A few dressed operators in place of all of T1 and T2: 4 electrons in 8 orbitals of Be₃ as a straight chain with spacing 2.20 Å

Be₃, as a straight chain with spacing 2.20 Å. It lies along z. We keep 4 electrons in 8 delocalized RHF/6-31G orbitals, named by their main parts, and freeze the other 8. Filled in the mean field: 1 = σ(Be1–Be2), 2 = π(Be1–Be2–Be3). Empty: 3 = pz(Be1) − σ*(Be1–Be2), 4 = p(Be1) − p(Be3), 5 = pz(Be3), 6 = p(Be1) + p(Be3), 7 = π*(Be1–Be2), 8 = pz(Be1) + σ*(Be1–Be2).

H = Σ h_pq E_pq + ½ Σ (pq|rs)(E_pq E_rs − δ_qr E_ps), where E_pq = a_p†a_q + b_p†b_q, and a and b annihilate up and down electrons. Our bounds are for this finite model, defined by these rounded integrals, with h_pq = h_qp, (pq|rs) = (qp|rs) = (rs|pq) and all others zero. Repulsion integrals under 8 were replaced by their mean field. All energies are in millihartree.
h11 = −1181, h22 = −841, h33 = −934, h44 = −742, h55 = −551, h66 = −718, h77 = −834, h88 = −725, h13 = −97, h15 = −33, h18 = −32, h27 = −34, h35 = −44, h38 = 36, h46 = −165, h58 = 17
(11|11) = 365, (11|22) = 241, (11|33) = 312, (11|44) = 233, (11|55) = 131, (11|66) = 232, (11|77) = 306, (11|88) = 367, (22|22) = 240, (22|33) = 205, (22|44) = 204, (22|55) = 198, (22|66) = 202, (22|77) = 233, (22|88) = 257, (33|33) = 351, (33|44) = 220, (33|55) = 119, (33|66) = 221, (33|77) = 290, (33|88) = 310, (44|44) = 243, (44|55) = 224, (44|66) = 244, (44|77) = 218, (44|88) = 233, (55|55) = 405, (55|66) = 226, (55|77) = 138, (55|88) = 149, (66|66) = 245, (66|77) = 218, (66|88) = 232, (77|77) = 306, (77|88) = 308, (88|88) = 402
(12|12) = 30, (13|13) = 66, (14|14) = 30, (16|16) = 28, (17|17) = 36, (18|18) = 56, (23|23) = 10, (27|27) = 59, (28|28) = 12, (34|34) = 14, (35|35) = 9, (36|36) = 15, (37|37) = 25, (38|38) = 46, (45|45) = 11, (46|46) = 131, (47|47) = 8, (48|48) = 10, (56|56) = 11, (67|67) = 8, (68|68) = 11, (78|78) = 24
(11|13) = 33, (11|15) = 18, (11|18) = 32, (11|27) = 38, (11|35) = 26, (11|46) = 97, (22|13) = 32, (22|15) = 8, (22|27) = −22, (22|38) = −25, (22|58) = −9, (33|13) = −31, (33|15) = 8, (33|18) = 16, (33|27) = 52, (33|35) = 27, (33|38) = 36, (33|46) = 99, (44|18) = 20, (44|27) = 8, (55|13) = 24, (55|15) = −12, (55|18) = −14, (55|27) = −45, (55|35) = −35, (55|38) = −23, (55|46) = −116, (66|18) = 21, (66|27) = 9, (77|15) = 10, (77|18) = 28, (77|27) = 38, (77|35) = 21, (77|46) = 76, (88|13) = 50, (88|15) = 20, (88|18) = 11, (88|27) = 14, (88|35) = 27, (88|38) = −23, (88|46) = 79, (88|58) = −11
(12|17) = 21, (12|37) = −17, (12|78) = 23, (13|15) = 9, (13|18) = −14, (13|27) = −32, (13|38) = −41, (13|46) = −25, (14|16) = 28, (14|34) = −11, (14|36) = −13, (14|48) = 14, (14|68) = 15, (15|46) = 8, (16|34) = −12, (16|36) = −13, (16|48) = 14, (16|68) = 14, (17|23) = −9, (17|28) = 12, (17|37) = −20, (17|78) = 16, (18|27) = 37, (18|38) = 28, (18|46) = 35, (27|38) = 32, (27|46) = 55, (34|36) = 13, (35|46) = 25, (37|78) = −9, (38|46) = 26, (38|58) = 8, (45|56) = −11, (48|68) = 10

Can we bound the energy E of the lowest singlet to within 0.7 with a few well-chosen sums of cubic operators? The variational 2-RDM (two-electron reduced density matrix) lower bound, or bootstrap, is a semidefinite program. Its unknowns are the one- and two-body moments (expectation values), and it minimizes ⟨H⟩ under conditions that the true state meets. The moments that it finds, the minimizer, need not be those of any state. They can be taken real, and averaged over spin rotations and the changes of orbitals' signs that leave H unchanged. We start with the sum rules ⟨N⟩ = 4, ⟨E_pq N⟩ = 4⟨E_pq⟩ and ⟨S²⟩ = 0, and with ⟨O†O⟩ ≥ 0 for every O that removes two electrons (the P condition), adds two (Q) or moves one (G). The three-index conditions T1 and T2 are large, so we impose them only on a few chosen operators, such as eigenvectors of their matrices at the current minimizer. Each can give a separate inequality, or a row of a small matrix, which covers their combinations too. At each step we try several further conditions, and keep the cheapest that meets the target, or else the cheapest that gains at least two thirds as much as the best.

For orbital 1, say, α1 = a1†a1, β1 = b1†b1, α1′ = 1 − α1, n1 = E11, m1 = 2 − n1, q1 = n1 − 1, S1 is its spin, and s1 and d1 project on single and double occupation. A configuration lists the number of electrons in each orbital. The upper bound comes from a trial state, here the lowest singlet eigenvector, at −2603.27. Its main configurations, with their weights rounded down, are 21100000 85.9%, 20100010 6.3%, 11200000 4.2%, 11100001 0.53%, 01110100 0.34%, 01100002 0.27%. Numbers are computed in floating point unless they are called proved. Proved bounds are rounded outwards. Unproved energies and gains can be off by 1 in their last digit, as we round them so that they add up. Working uses the printed numbers, an expectation value given without working uses the unrounded moments, and a 0 may be a small number rounded.

Step 1. P, Q and G give −2610.17, which leaves a gap of 6.90. We show a few of the moments, rounded, in units of 10⁻⁴. We mostly pick ones that differ a lot from the trial state's, or that a test below depends on.
moment | meaning | trial state | minimizer
d7 | π*(Be1–Be2) doubly occupied | 49 | 137
n5 | electrons in pz(Be3) | 24 | 890
s2 | π(Be1–Be2–Be3) singly occupied | 9278 | 8115
S2·S7 | spin correlation of π(Be1–Be2–Be3) and π*(Be1–Be2) | 0 | −70
S3·S5 | spin correlation of orbital 3 and pz(Be3) | 0 | −520
E53 | an electron from orbital 3 to pz(Be3) | −11 | −212
E31² | a pair from σ(Be1–Be2) to orbital 3 | −6 | −550
Against the trial state, the minimizer changes the terms of H that move no electrons by +10.1. Among the others, it saves most on moving an electron from orbital 3 to pz(Be3) (−4.0), then a pair from σ(Be1–Be2) to orbital 3 (−3.6), then two electrons from σ(Be1–Be2) and π(Be1–Be2–Be3) to orbital 3 and π*(Be1–Be2) (−2.5).

Erdahl's T1 condition is ⟨O†O + OO†⟩ ≥ 0 for any sum O of products of three annihilators. The three-body terms cancel. T2 is like T1, but for products of a creator followed by two annihilators.
We count one eigenvector for each spin multiplet, and mark the quartets with a star. T1's lowest eigenvalues are −103, −90, −57, −40, −31. T2's lowest eigenvalues are −195, −177, −164, −150, −148*, −133, −114, −101, −99*, −96. The lowest eigenvector of T2 begins 0.62 a1†a3b1 − 0.40 a1†b3a1 + 0.22 b1†b3b1 − 0.22 b7†b3b2 − 0.22 a1†b2a2. These terms carry 69% of its weight, and on their own give ⟨O†O + OO†⟩ = 366, so the small terms are what makes it negative.

To find the numbered tests, we scan thousands of simple three-index inequalities at the minimizer, and pick a few that it breaks, favouring short ones with a large estimated gain.

(1) This tests the amplitude for moving an electron from π(Be1–Be2–Be3) to π*(Be1–Be2) with the T2 operators u = b7†a2a7, v = b2†a2a7 and w = b3†a5a7, writing (u,v) for ⟨u†v + vu†⟩.
(u,u) = ⟨α2α7β7′ + α2′α7′β7⟩ = ⟨½ n7 − d7 + ⅔ S2·S7⟩ = ½(823) − 137 + ⅔(−70) ≈ 228
(v,v) = ⟨α2β2′α7 + α2′β2α7′⟩ = ⟨½ s2 + ⅔ S2·S7⟩ = ½(8115) + ⅔(−70) ≈ 4011
(w,w) = ⟨β3′α5α7 + β3α5′α7′⟩ = ⟨½ + ½ q3 − ¼ n5 − ¼ n7 − ¼ q3n5 − ¼ q3n7 + ¼ n5n7 + ⅓ S3·S5 + ⅓ S3·S7 + ⅓ S5·S7⟩ = 5000 + ½(−387) − ¼(890) − ¼(823) − ¼(−165) − ¼(−114) + ¼(135) + ⅓(−520) + ⅓(−319) + ⅓(−28) ≈ 4193
(u,v) = ⟨b7†b2 − b7†b2α2 − b7†b2α7⟩ = ⟨−½ E72n7 + ½ E72m2⟩ = −½(68) + ½(−1966) = −1017
(u,w) = ⟨−a5†b7†b3a2⟩ = ⟨−⅓ E52E73 − ⅙ E72E53⟩ = −⅓(602) − ⅙(780) ≈ −331
(v,w) = ⟨−a5†b2†b3a2⟩ = ⟨−⅙ E53 − ⅙ E53q2 − ⅓ E23E52⟩ = −⅙(−212) − ⅙(460) − ⅓(236) = −120
For O = 12u + 3v + w, (O,O) = 144(228) + 9(4011) + 4193 + 72(−1017) + 24(−331) + 6(−120) = −8764, which is impossible. The trial state gives 3963.

T2′ extends T2 by letting each of its two squares add its own single annihilators, on any of the same orbitals, to O. Hastings's perturbative operators are [T, a_p] for empty p and [T†, a_p] for filled p, where T = ½ Σ (pi|qj) E_pi E_qj/(ε_i + ε_j − ε_p − ε_q), over filled i, j and empty p, q, has the double excitations of first-order perturbation theory, and ε is the diagonal of the Fock matrix.
A condition's cost is its number of Lagrange multipliers: one for an equation or inequality, and r(r + 1)/2 for each spin block with r rows, which makes 6304 for P, Q and G. Its gain is the rise in the bound when we add it and solve again.
condition | cost | gain
lowest T1 eigenvector | 1 | 0.53
lowest T2 eigenvector | 1 | 0.48
5 lowest T1 eigenvectors as separate inequalities | 5 | 0.55
(1) with any coefficients | 6 | 0.25
8 lowest T2 eigenvectors as separate inequalities | 8 | 1.04
5 lowest T1 eigenvectors as one matrix | 15 | 0.76
16 lowest T2 eigenvectors as separate inequalities | 16 | 1.43
8 lowest T2 eigenvectors as one matrix | 29 | 1.46
T2′ on the commutators [H, a_p] | 300 | 0.00
T2′ on the perturbative operators | 300 | 0.00
We keep the 8 lowest T2 eigenvectors as separate inequalities, and the gap falls to 5.86.

Step 2.
moment | meaning | trial state | minimizer
d7 | π*(Be1–Be2) doubly occupied | 49 | 121
s2 | π(Be1–Be2–Be3) singly occupied | 9278 | 7708
S3·S5 | spin correlation of orbital 3 and pz(Be3) | 0 | −415
E53 | an electron from orbital 3 to pz(Be3) | −11 | −185
E64 | an electron from orbital 4 to orbital 6 | 121 | −83

T1's lowest eigenvalues are −61, −43, −38, −2.4. T2's lowest eigenvalues are −138, −114, −85*, −85, −74, −71, −67*, −64*, −63, −59. The lowest eigenvector of T2 begins 0.65 a1†a3b1 − 0.36 a1†b3a1 + 0.29 b1†b3b1 + 0.15 b2†b2b1 + 0.14 a1†a5b1. These terms carry 68% of its weight, and on their own give ⟨O†O + OO†⟩ = 355.

(2) This tests the amplitude for moving an electron from π(Be1–Be2–Be3) to π*(Be1–Be2) with the T2 operators u = b7†a2a7, v = b2†a2a7 and w = b3†a2a5.
(u,u) = ⟨α2α7β7′ + α2′α7′β7⟩ = ⟨½ n7 − d7 + ⅔ S2·S7⟩ = 232
(v,v) = ⟨α2β2′α7 + α2′β2α7′⟩ = ⟨½ s2 + ⅔ S2·S7⟩ = 3825
(w,w) = ⟨α2β3′α5 + α2′β3α5′⟩ = ⟨¼ − ¼ q2 + ¼ q3 − ¼ q2q3 + ¼ q2n5 − ¼ q3n5 + ⅓ S2·S3 + ⅓ S2·S5 + ⅓ S3·S5⟩ = 737
(u,v) = ⟨b7†b2 − b7†b2α2 − b7†b2α7⟩ = ⟨−½ E72n7 + ½ E72m2⟩ = −988
(u,w) = ⟨−a5†b7†b3a7⟩ = ⟨−⅙ E53n7 − ⅓ E73E57⟩ = 82
(v,w) = ⟨−a7†b3†b2a5⟩ = ⟨−⅓ E32E75 − ⅙ E72E35⟩ = 32
For O = 8u + 2v − w, (O,O) = 64(232) + 4(3825) + 737 + 32(−988) − 16(82) − 4(32) = −2171, which is impossible. The trial state gives 1441.

Three sets in braces give the orbitals for each of O's three factors. Eigenvectors halfway to the trial state are taken at the mean of its moments and the minimizer's.
condition | cost | gain
lowest T1 eigenvector | 1 | 0.24
lowest T2 eigenvector | 1 | 0.18
4 lowest T1 eigenvectors as separate inequalities | 4 | 0.47
3 lowest T1 eigenvectors halfway to the trial state as one matrix | 6 | 0.43
(2) with any coefficients | 6 | 0.10
8 lowest T2 eigenvectors as separate inequalities | 8 | 0.60
4 lowest T1 eigenvectors as one matrix | 10 | 0.47
8 lowest T2 eigenvectors as one matrix | 21 | 0.85
8 lowest T2 eigenvectors in one matrix with those kept | 88 | 1.39
T2 on {1,3}†{1,3}{1,8} | 126 | 0.12
We keep the 8 lowest T2 eigenvectors in one matrix with those kept, and the gap falls to 4.47.

Step 3.
moment | meaning | trial state | minimizer
q3 | excess electrons in orbital 3 | 339 | −266
s2 | π(Be1–Be2–Be3) singly occupied | 9278 | 8297
m1n8 | holes in σ(Be1–Be2) times electrons in orbital 8 | 223 | 362
n5n8 | electrons in pz(Be3) times electrons in orbital 8 | 0 | 70
E64 | an electron from orbital 4 to orbital 6 | 121 | 43

T1's lowest eigenvalues are −34, −34, −23. T2's lowest eigenvalues are −60, −54, −52, −50, −45, −40*, −38, −35, −34, −33*. The lowest eigenvector of T2 begins 0.34 b3†b3b1 + 0.33 b2†b7b1 + 0.31 a1†b1a1 + 0.30 a2†a7b1 + 0.30 a3†a3b1. These terms carry 50% of its weight, and on their own give ⟨O†O + OO†⟩ = 242.

(3) This tests the amplitude for moving an electron from σ(Be1–Be2) to orbital 3 with the T2 operators u = b5†a1a8, v = b5†a3a8 and w = b3†a1a8.
(u,u) = ⟨α1β5′α8 + α1′β5α8′⟩ = ⟨½ n8 + ¼ m1n5 − ¼ m1n8 − ¼ n5n8 + ⅓ S1·S5 + ⅓ S1·S8 + ⅓ S5·S8⟩ = 9
(v,v) = ⟨α3β5′α8 + α3′β5α8′⟩ = ⟨¼ n5 + ¼ n8 − ¼ q3n5 + ¼ q3n8 − ¼ n5n8 + ⅓ S3·S5 + ⅓ S3·S8 + ⅓ S5·S8⟩ = 74
(w,w) = ⟨α1β3′α8 + α1′β3α8′⟩ = ⟨¼ m1 + ¼ n8 + ¼ m1q3 − ¼ m1n8 − ¼ q3n8 + ⅓ S1·S3 + ⅓ S1·S8 + ⅓ S3·S8⟩ = 289
(u,v) = ⟨−a3†a1β5 + a3†a1α8⟩ = ⟨−⅓ E31n5 + ⅙ E31n8 − ⅙ E51E35 − ⅙ E81E38⟩ = −36
(u,w) = ⟨b5†b3α1′ − b5†b3α8⟩ = ⟨⅓ E53m1 − ⅓ E53n8 − ⅙ E51E13 − ⅙ E83E58⟩ = 39
(v,w) = ⟨−a1†b5†b3a3⟩ = ⟨−½ E13E53⟩ = 11
For O = 7u + 3v − w, (O,O) = 49(9) + 9(74) + 289 + 42(−36) − 14(39) − 6(11) = −728, which is impossible. The trial state gives 871.

condition | cost | gain
lowest T1 eigenvector | 1 | 0.12
3 lowest T1 eigenvectors as separate inequalities | 3 | 0.30
3 lowest T1 eigenvectors as one matrix | 6 | 0.30
3 lowest T1 eigenvectors halfway to the trial state as one matrix | 6 | 0.27
(3) with any coefficients | 6 | 0.03
8 lowest T2 eigenvectors as separate inequalities | 8 | 0.70
16 lowest T2 eigenvectors as separate inequalities | 16 | 0.87
8 lowest T2 eigenvectors as one matrix | 29 | 0.81
8 lowest T2 eigenvectors in one matrix with those kept | 205 | 1.05
We keep the 8 lowest T2 eigenvectors as separate inequalities, and the gap falls to 3.77.

Step 4.
moment | meaning | trial state | minimizer
n5 | electrons in pz(Be3) | 24 | 1273
S3·S5 | spin correlation of orbital 3 and pz(Be3) | 0 | −753
E53 | an electron from orbital 3 to pz(Be3) | −11 | −376
E64 | an electron from orbital 4 to orbital 6 | 121 | 122
E31n5 | an electron from σ(Be1–Be2) to orbital 3, times electrons in pz(Be3) | 7 | 213
Against the trial state, the minimizer changes the terms of H that move no electrons by +9.6. Among the others, it saves most on moving an electron from orbital 3 to pz(Be3) (−4.4), then an electron from orbital 4 to orbital 6 (−2.6), then a pair from σ(Be1–Be2) to orbital 3 (−2.0).

T1's lowest eigenvalues are −29, −26, −22, −9.6. T2's lowest eigenvalues are −42*, −39, −38, −34, −34, −32, −31*, −30, −27, −25. The lowest eigenvector of T2 begins 0.74 a5†b8b1 − 0.41 a3†b8b1 + 0.40 a5†b8b3 + 0.20 a1†b8b1 − 0.11 a3†b8b3. These terms carry 93% of its weight, and on their own give ⟨O†O + OO†⟩ = −20.

(4) This tests the amplitude for moving an electron from σ(Be1–Be2) to orbital 3 with the T2 operators u = b5†a1a8, v = b5†a3a8 and w = b5†a5a8.
(u,u) = ⟨α1β5′α8 + α1′β5α8′⟩ = ⟨½ n8 + ¼ m1n5 − ¼ m1n8 − ¼ n5n8 + ⅓ S1·S5 + ⅓ S1·S8 + ⅓ S5·S8⟩ = 5
(v,v) = ⟨α3β5′α8 + α3′β5α8′⟩ = ⟨¼ n5 + ¼ n8 − ¼ q3n5 + ¼ q3n8 − ¼ n5n8 + ⅓ S3·S5 + ⅓ S3·S8 + ⅓ S5·S8⟩ = 118
(w,w) = ⟨α5β5′α8 + α5′β5α8′⟩ = ⟨½ n5 − d5 + ⅔ S5·S8⟩ = 587
(u,v) = ⟨−a3†a1β5 + a3†a1α8⟩ = ⟨−⅓ E31n5 + ⅙ E31n8 − ⅙ E51E35 − ⅙ E81E38⟩ = −42
(u,w) = ⟨−a5†a1β5 + a5†a1α8⟩ = ⟨−½ E51n5 + ⅙ E51n8 − ⅙ E81E58⟩ = −23
(v,w) = ⟨−a5†a3β5 + a5†a3α8⟩ = ⟨−½ E53n5 + ⅙ E53n8 − ⅙ E83E58⟩ = −117
For O = 7u + 3v + w, (O,O) = 49(5) + 9(118) + 587 + 42(−42) + 14(−23) + 6(−117) = −894, which is impossible. The trial state gives 570. Mixing in 894/1464 ≈ 61% of the trial state would repair it, so alone it can close at most that much of the gap.

condition | cost | gain
lowest T1 eigenvector | 1 | 0.17
(4) alone | 1 | 0.03
4 lowest T1 eigenvectors as separate inequalities | 4 | 0.21
8 lowest T2 eigenvectors as separate inequalities | 8 | 0.31
4 lowest T1 eigenvectors as one matrix | 10 | 0.21
8 lowest T2 eigenvectors as one matrix | 24 | 0.37
16 lowest T2 eigenvectors as one matrix | 88 | 0.52
8 lowest T2 eigenvectors in one matrix with those kept | 353 | 0.87
We keep the 8 lowest T2 eigenvectors in one matrix with those kept, and the gap falls to 2.90.

Step 5.
moment | meaning | trial state | minimizer
n5 | electrons in pz(Be3) | 24 | 520
s2 | π(Be1–Be2–Be3) singly occupied | 9278 | 8465
S3·S5 | spin correlation of orbital 3 and pz(Be3) | 0 | −294
E53 | an electron from orbital 3 to pz(Be3) | −11 | −186
E64 | an electron from orbital 4 to orbital 6 | 121 | 104

T1's lowest eigenvalues are −21, −14, −8.2. T2's lowest eigenvalues are −28, −28, −24*, −24, −22, −22, −21, −20*, −19, −18*.

condition | cost | gain
3 lowest T1 eigenvectors as separate inequalities | 3 | 0.13
2 lowest T1 eigenvectors halfway to the trial state as one matrix | 3 | 0.11
3 lowest T1 eigenvectors as one matrix | 6 | 0.13
8 lowest T2 eigenvectors as separate inequalities | 8 | 0.24
8 lowest T2 eigenvectors as one matrix | 24 | 0.27
16 lowest T2 eigenvectors as one matrix | 97 | 0.38
8 lowest T2 eigenvectors in one matrix with those kept | 541 | 0.47
We keep the 16 lowest T2 eigenvectors as one matrix, and the gap falls to 2.52.

Step 6.
moment | meaning | trial state | minimizer
q3 | excess electrons in orbital 3 | 339 | −103
s2 | π(Be1–Be2–Be3) singly occupied | 9278 | 8514
S3·S5 | spin correlation of orbital 3 and pz(Be3) | 0 | −210
E64 | an electron from orbital 4 to orbital 6 | 121 | 108
E81E72 | electrons from σ(Be1–Be2) to orbital 8 and from π(Be1–Be2–Be3) to π*(Be1–Be2) | −347 | −594

T1's lowest eigenvalues are −16, −16. T2's lowest eigenvalues are −17, −15, −14, −13, −13*, −12, −11, −11*, −10, −9.8. The lowest eigenvector of T2 begins 0.30 a1†a3b1 + 0.28 a8†b3a3 − 0.27 b3†b3b1 − 0.26 a8†b8a1 + 0.21 b1†b3b1. These terms carry 35% of its weight, and on their own give ⟨O†O + OO†⟩ = 566.

condition | cost | gain
lowest T1 eigenvector | 1 | 0.07
lowest T2 eigenvector | 1 | 0.06
2 lowest T1 eigenvectors as separate inequalities | 2 | 0.08
2 lowest T1 eigenvectors as one matrix | 3 | 0.08
2 lowest T1 eigenvectors halfway to the trial state as one matrix | 3 | 0.06
8 lowest T2 eigenvectors as separate inequalities | 8 | 0.13
8 lowest T2 eigenvectors as one matrix | 24 | 0.15
T2 on {1,5}†{1,8}{3,8} | 126 | 0.00
8 lowest T2 eigenvectors in one matrix with those kept | 1068 | 0.51
We keep the 8 lowest T2 eigenvectors in one matrix with those kept, and the gap falls to 2.01.

We stop here, at our limit of six steps.

These six additions cost 1622, and fall short of the target. Leaving out each addition in turn would lose 0.00, 0.00, 0.00, 0.00, 0.00 and 0.51. For comparison, P, Q and G would leave 5.69 with all of T1 at a cost of 15792, or 0.53 with all of T2′ at a cost of 164856.

For the conditions that we kept, the Lagrange multipliers write H as a constant plus terms with nonnegative expectation values (a sum-of-squares certificate, too long to print). Rounding them and the trial state, checking in exact arithmetic and rounding the result outwards proves −2605.29 ≤ E ≤ −2603.27.
Evaluating the certificate in the trial state shows where the remaining gap is, rounded so as to add up: 0.50 in P, 0.06 in Q, 0.32 in G and 1.13 in step 6's addition. The other conditions have under 0.01 each.